The Ising ferromagnet in a field on a three-dimensional net with coordination 3, 5 and 8, from its Lee–Yang zeros

The infinite net has sites A, B and C in each cell (r₁,r₂,r₃). The bonds are A–A(0,0,1), A–B, A–B(0,−1,0), A–B(0,0,−1), A–B(0,−1,−1), A–C, A–C(0,−1,−1), B–C(−1,0,0) and their translates, where a bare letter means cell 0. Relative to all spins up, each bond of unlike spins has weight u = e^(−2βJ) = 4/5, and each down spin z = e^(−2βh) = 1/3. Bound p = lim (ln Z)/N per site.

Bounds, including that on the zeros' angle, are rounded outwards (lower ones down, upper ones up). Gaps come from the printed numbers.

By Lee and Yang all zeros lie at z = e^(iθ), so p is the mean of g(x) = ½ ln(4/9 + (1/3)x) over x = 2 − 2cos θ in [0, 4], and g's derivatives alternate in sign. The cluster expansion p = Σ bₖzᵏ gives cₖ = ⟨cos kθ⟩ = −k bₖ, and then ⟨x⟩ = 2 − 2c₁, ⟨x²⟩ = 6 − 8c₁ + 2c₂, and so on.

A cell has one site of coordination 3, one site of coordination 5 and one site of coordination 8, eight bonds, two triangles and three four-rings. Expanding the density of down spins on Weitz's tree of self-avoiding walks gives, per cell of three sites:
3b₁ = u³ + u⁵ + u⁸, so c₁ ≈ −0.3358
3b₂ = (1/2)u⁶ − u⁸ + 2u⁹ − (1/2)u¹⁰ + 2u¹¹ − 4u¹³ + u¹⁴ − (3/2)u¹⁶, so c₂ ≈ −0.08780
3b₃ = −(2/3)u⁹ + u¹⁰ + 10u¹² + u¹³ − 19u¹⁴ + (22/3)u¹⁵ − 2u¹⁶ − 4u¹⁷ + 10u¹⁸ − 19u¹⁹ + u²⁰ + 16u²¹ − 4u²² + (10/3)u²⁴, so c₃ ≈ −0.08774
3b₄ = (1/4)u¹² + 12u¹³ + u¹⁴ − 20u¹⁵ + (39/2)u¹⁶ − 40u¹⁷ + 22u¹⁸ + 78u¹⁹ − (685/4)u²⁰ + 8u²¹ + 114u²² − 64u²³ + 99u²⁴ − 24u²⁵ − 84u²⁶ + 114u²⁷ − (15/2)u²⁸ − 64u²⁹ + 15u³⁰ − (35/4)u³², so c₄ ≈ −0.06032
The next cₖ are about 0.00252, 0.00382, 0.0345, 0.0280.

For k = 0, 1, …, the moments mₖ = ⟨xᵏ⟩ begin 1, then about 2.67163, 8.51093, 29.1964, 103.978, 378.656. The means of (4 − x)xᵏ begin about 1.32837, 2.17561, 4.84736, 12.8077, 37.2553. These means, and the rules and series below, use the unrounded cₖ.

A Gauss, Radau or Lobatto rule replaces the spectrum by a few weighted nodes with the same moments up to order K, fixing none, one or both ends of x's range as nodes. The others are the roots of a polynomial that is orthogonal under the weight which vanishes at those ends. The rule integrates a Hermite interpolant of g, whose remainder has one sign, so rules with a node at 0 give lower bounds and the others upper bounds.
K = 1: Lobatto gives 0.3321 g(0) + 0.6679 g(4) ≈ −0.135 + 0.192, so p ≥ 0.057.
   Gauss gives g(2.672), so p ≤ 0.145.
K = 2: Radau gives 0.1614 g(0) + 0.8386 g(3.186) ≈ −0.0654 + 0.1718, so p ≥ 0.106.
   Radau gives 0.5623 g(1.638) + 0.4377 g(4) ≈ −0.0027 + 0.1259, so p ≤ 0.124.
K = 3: Lobatto gives 0.08798 g(0) + 0.5511 g(2.228) + 0.36096 g(4) ≈ −0.0357 + 0.0473 + 0.1038, so p ≥ 0.1154.
   Gauss, from the roots of x² − 4.7027x + 4.0531, gives 0.3682 g(1.137) + 0.63181 g(3.5662) ≈ −0.0358 + 0.1550, so p ≤ 0.1192.
K = 4: Radau, from the roots of x² − 5.2645x + 5.8426, gives 0.0494223 g(0) + 0.393974 g(1.5901) + 0.556604 g(3.6744) ≈ −0.02004 − 0.00509 + 0.14259, so p ≥ 0.11746.
   Radau, from the roots of x² − 3.791356x + 2.560392, gives 0.26682 g(0.87921) + 0.455652 g(2.91214) + 0.277531 g(4) ≈ −0.040619 + 0.079111 + 0.079841, so p ≤ 0.11834.

Gaps are relative to the last row's midpoint, p ≈ 0.118.
K | p ≥ | p ≤ | gap/p
5 | 0.11792 | 0.11815 | 0.19%
6 | 0.118042 | 0.118096 | 0.046%
7 | 0.118070 | 0.118085 | 0.013%
8 | 0.1180780 | 0.1180816 | 0.0031%
These rules and 8 exact moments took 5 s. The cluster expansion begins with about 0.11194 + 0.0048779 + 0.0010833 + 0.00018618 ≈ 0.1181. Over a range of z, K = 8 gives:
z | p ≥ | p ≤
1/10 | 0.034051 | 0.034052
1/4 | 0.087212 | 0.087214
1/3 | 0.118078 | 0.118082
1/2 | 0.183326 | 0.183418
3/4 | 0.2906 | 0.2924
9/10 | 0.3577 | 0.3641

The magnetization is M = ⟨(8/9)/(4/9 + (1/3)x)⟩. That function's derivatives have the opposite signs, so the K = 8 rules swap sides and give 0.748680 ≤ M ≤ 0.748739. The lowest node of the upper rule for p, x = 0.510, proves that zeros come within 0.731 radians of z = 1.